Heat-bath dynamics of the Lifson–Roig helix–coil model

Each residue of an infinite chain is coil (c) or helical (h). A configuration's weight has a factor 1/3 for each h that is next to a c. At rate 1 each site is redrawn given all the others. Bound the generator's gap Δ in equilibrium.

All bounds are rounded outwards (lower ones down, upper ones up). The percentage width comes from the printed bounds, as does the percentage after “at least”, which is rounded down.

Minus the generator is H = Σhᵢ, with projectors hᵢ = 1 − (conditional average over site i). In each context, with a dot for that site, the odds of c:h are
3:1 in cc·cc cc·ch cc·hc ch·cc ch·ch hc·cc hc·ch hc·hc
1:1 in cc·hh ch·hc hc·hh hh·cc hh·ch
1:3 in ch·hh hh·hc
1:9 in hh·hh

Path coupling gives Δ ≥ κ if a one-site difference between two copies always heals faster, by κ, than it spreads. It spreads to a neighbour at the difference of that neighbour's two flip rates. The worst contexts, one for each net rate:
context | healing rate | spreading rates at offsets −2,−1,1,2 | net
chhh·hhhh | 1 | 1/4, 2/5, 2/5, 3/20 | −1/5
ccch·hhcc | 1 | 1/4, 1/4, 1/2, 1/4 | −1/4
cchh·hhhh | 1 | 1/4, 1/2, 2/5, 3/20 | −3/10
cchh·hhhc | 1 | 1/4, 1/2, 2/5, 1/4 | −2/5
cchh·hhcc | 1 | 1/4, 1/2, 1/2, 1/4 | −1/2
So it fails.

H² is H plus anticommutators, and only nearby ones can be negative. They obey {hᵢ,hⱼ} ≥ −c(hᵢ + hⱼ), with c the largest canonical correlation below 1 between the two sites, given the rest. The leading cases at each distance, one for each nonzero value:
context | joint weights | c²
cc··hc | [[3,1], [1,1]] | 2²/(4·2·4·2) = 1/16
ch··hc | [[3,1], [1,3]] | 8²/(4·4·4·4) = 1/4
ch··hh | [[3,3], [1,9]] | 24²/(6·10·4·12) = 1/5
hh··hh | [[1,1], [1,9]] | 8²/(2·10·2·10) = 4/25
cc·h·cc | [[3,1], [1,1]] | 2²/(4·2·4·2) = 1/16
cc·h·hh | [[3,9], [1,9]] | 18²/(12·10·4·18) = 3/80
hh·h·hh | [[1,3], [3,27]] | 18²/(4·30·4·30) = 9/400
So c ≤ 1/2 and 1/4 at distances 1 and 2: H² ≥ (1 − 2Σc)H has coefficient −1/2 and fails.

The transfer matrix on cc, ch, hc, hh is [[3,3,0,0], [0,0,1,1], [3,3,0,0], [0,0,1,3]]/3. From x(9x³ − 18x² + 6x + 2) = 0 its top eigenvalue is 1.421, with left vector (1, 1, 0.4206, 0.7925) and right (1, 0.4206, 1, 0.7925). Unrounded, these give P(ccc) = 0.285, P(cch) = 0.120, P(chc) = 0.0950, P(chh) = 0.0753, P(hcc) = 0.120, P(hch) = 0.0504, P(hhc) = 0.0753, P(hhh) = 0.179.

Upper bounds. A test function Σₓe^(ikx)uₓ gives Δ ≤ f/S, its Dirichlet form over its variance, per site. Below, [w] is 1 where the string w occurs and 0 elsewhere. For u = [c] at k = 0, f sums probability × rate × |change|² over one direction of each move that contributes: c(h→c)c 0.0950 × 3/4 × 1; c(h→c)hc 0.0223 × 3/4 × 1; c(h→c)hh 0.0530 × 1/2 × 1; ch(h→c)c 0.0223 × 3/4 × 1; ch(h→c)hc 0.0157 × 1/2 × 1; ch(h→c)hh 0.0373 × 1/4 × 1; hh(h→c)c 0.0530 × 1/2 × 1; hh(h→c)hc 0.0373 × 1/4 × 1; hh(h→c)hh 0.0887 × 1/10 × 1. S is the Fourier sum of the covariances at all distances, and both come from unrounded values. The best few distinct bounds from each length of string, with k the best multiple of π/2 or π/3 for each u:
u | mean | covariance at distance 0, 1, … | k | S | f | Δ ≤
[c] | 0.575 | 0.244, 0.0740, 0.0491 | 0 | 0.6055 | 0.1931 | 0.319
[cc] | 0.405 | 0.241, 0.121, 0.0367 | 0 | 0.662 | 0.372 | 0.562
[hh] | 0.254 | 0.190, 0.114, 0.0613 | 0 | 0.691 | 0.228 | 0.330
[ccc] | 0.285 | 0.204, 0.119, 0.0600 | 0 | 0.6513 | 0.5038 | 0.774
[hhh] | 0.179 | 0.147, 0.0940, 0.0567 | 0 | 0.58347 | 0.21534 | 0.370
[hhhh] | 0.126 | 0.110, 0.0728, 0.0466, 0.0281 | 0 | 0.4721 | 0.2021 | 0.429
Optimizing u on 3, 4, 5, 7, 9 sites (4, 8, 16, 64, 256 parameters, 0.6 s) gives Δ ≤ 0.2815, 0.2797, 0.2791, 0.2787, 0.2786 at k = 0.

Lower bounds. Let εₘ be the least nonzero level of m consecutive terms with the worst fixed boundary. Terms more than 2 apart commute, so their products are ≥ 0, and ‖h‖ ≤ 1. Squaring the block and adding its translates, as Knabe did, then gives Δ ≥ (mεₘ − 2²)/(m − 2), which no length below makes positive. A semidefinite program also finds a γ for which H² − γH splits into positive m-term pieces and positive distant products, so Δ ≥ γ.
m | largest matrix | εₘ ≥ | that boundary | unknowns in the program | γ | seconds
3 | 8 | 0.4300 | ch…hc | 96 | 0.235 | 0.09
4 | 16 | 0.3791 | ch…hh | 448 | 0.256 | 0.2
5 | 32 | 0.3457 | hh…hh | 1920 | 0.267 | 2
6 | 64 | 0.3236 | hh…hh | 7936 | 0.2738 | 71
7 | 128 | 0.3103 | hh…hh | – | not run | 0.1
8 | 256 | 0.3020 | hh…hh | – | not run | 0.5

So 0.2738 ≤ Δ ≤ 0.2786, a width of 1.7% of the upper bound. The level ε₈ exceeds Δ by at least 8.3%.